Lower bounds from smaller clusters, for charges (+3, −3, +4, −3) of masses (5, 5, 1.5, 1)

Four point charges move in continuous three-dimensional space, with H = Σ pᵢ²/2mᵢ + Σᵢ<ⱼ qᵢqⱼ/rᵢⱼ and ħ = 1. Particles 1 to 4 have charges +3, −3, +4, −3 and masses 5, 5, 1.5, 1. E is the bottom of the spectrum, at zero total momentum. Labels such as 12 name groups of particles. Bound E by splitting H.

Bounds are rounded outwards (lower ones down, upper ones up), with each ν in the sums over pairs rounded down. Gaps, and percentages of them, come from the printed numbers.

If H is split into pieces, E is at least the sum of their ground energies. An attraction −g/r with kinetic energy νk²/2, where the momentum k is conjugate to the separation, has the ground energy −g²/(2ν). An isolated pair has ν = 1/mᵢ + 1/mⱼ:
attracting pairs | g | ν | energy alone
12 | 9 | 0.4 | −101.3
14 | 9 | 1.2 | −33.75
23 | 12 | 13/15 | −83.08
34 | 12 | 5/3 | −43.2

Drop the repulsions (13, 24) and divide each particle's kinetic energy equally among its attractions. Rounded down, the pairs get ν₁₂ = 0.2; ν₁₄ = 0.6; ν₂₃ = 13/30; ν₃₄ = 5/6, so E ≥ −½[81/0.2 + 81/0.6 + 144/(13/30) + 144/(5/6)] ≥ −522.56. Better, particle 1 gives all to 12; 2 gives all to 12; 3 gives 0.91 to 23 and 0.09 to 34; 4 gives 0.45 to 14 and 0.55 to 34. Then ν₁₂ = 0.4; ν₁₄ = 0.45; ν₂₃ = 0.6066; ν₃₄ = 0.61, and E ≥ −½[81/0.4 + 81/0.45 + 144/0.6066 + 144/0.61] ≥ −427.98.

At zero total momentum p₁ can be eliminated, and any combination Σcₙpₙ with cⱼ − cᵢ = 1 (and c₁ = 0) is conjugate to the separation of i and j. A semidefinite program picks
k₁₂ = p₂ + 0.68p₃ + 0.46p₄, ν₁₂ = 0.366
k₁₄ = 0.13p₂ + 0.26p₃ + p₄, ν₁₄ = 0.688
k₂₃ = −0.15p₂ + 0.85p₃ + 0.23p₄, ν₂₃ = 0.71
k₃₄ = −0.05p₂ − 0.37p₃ + 0.63p₄, ν₃₄ = 0.992
To three decimals, Σνk² is 0.396p₂² + 0.865p₃² + 1.197p₄² + 0.4p₂·p₃ + 0.404p₂·p₄ + 0.402p₃·p₄, and twice the kinetic energy is 0.4p₂² + 0.867p₃² + 1.2p₄² + 0.4p₂·p₃ + 0.4p₂·p₄ + 0.4p₃·p₄. Unrounded, the latter minus the former is positive semidefinite. So E ≥ −½[81/0.366 + 81/0.688 + 144/0.71 + 144/0.992] ≥ −343.52.

A triple can also keep part of a repulsion. Each takes a positive part of the kinetic form, which fixes its three ν (rounded here, with their shares of the isolated values; the rest of each is spent in triples that lack that pair). Its energy is at least inf (hφ)/φ for its Hamiltonian h and any φ > 0 (Barta). Here log φ is a polynomial of 255 terms in compactified distances, and Bernstein expansions verify the infimum. With optimized shares:
124: potential −2.88/r₁₂ − 4.77/r₁₄ + 4.5/r₂₄, with ν₁₂ = 0.1334 (33%), ν₁₄ = 0.3553 (30%), ν₂₄ = 0.1004 (8.4%). Its pair 14 alone would have −32.02, and the triple is above −32.310.
123: potential −6.12/r₁₂ − 8.52/r₂₃ + 8.04/r₁₃, with ν₁₂ = 0.2654 (66%), ν₂₃ = 0.5020 (58%), ν₁₃ = 0.2864 (33%). Its pair 23 alone would have −72.30, and the triple is above −72.983.
234: potential −3.48/r₂₃ − 6.24/r₃₄ + 4.5/r₂₄, with ν₂₃ = 0.3372 (39%), ν₃₄ = 0.7589 (46%), ν₂₄ = 0.1174 (9.8%). Its pair 34 alone would have −25.65, and the triple is above −25.844.
134: potential −4.23/r₁₄ − 5.76/r₃₄ + 3.96/r₁₃, with ν₁₄ = 0.6620 (55%), ν₃₄ = 0.8036 (48%), ν₁₃ = 0.0204 (2.4%). Its pair 34 alone would have −20.64, and the triple is above −23.614.
So E ≥ −32.310 − 72.983 − 25.844 − 23.614 ≥ −154.76.

From above, the separately calculated fragments 12 + 34 give E ≤ −144.45, which 200 correlated Gaussians don't improve. Relative to that energy:
pieces | E ≥ | gap | seconds
pairs, equal shares | −522.56 | 262% | –
pairs, tuned shares | −427.98 | 196% | –
pairs, mixed momenta | −343.52 | 138% | 0.04
triples | −154.76 | 7.1% | 84
Thus −154.76 ≤ E ≤ −144.45, from the row for triples. Triples close 95% of the gap that pairs leave.

The rest is uncertified. The triples' own trial energies add up to −153.54, so up to about 12% of their gap comes from bounding them, and the rest from the splitting. With the repulsions dropped, the best triples would give about −334. The last column is the loss, relative to |E|, of the best splitting without that triple and its copies.
triple | loss without it
124 | 10%
123 | 38%
234 | 14%
134 | 14%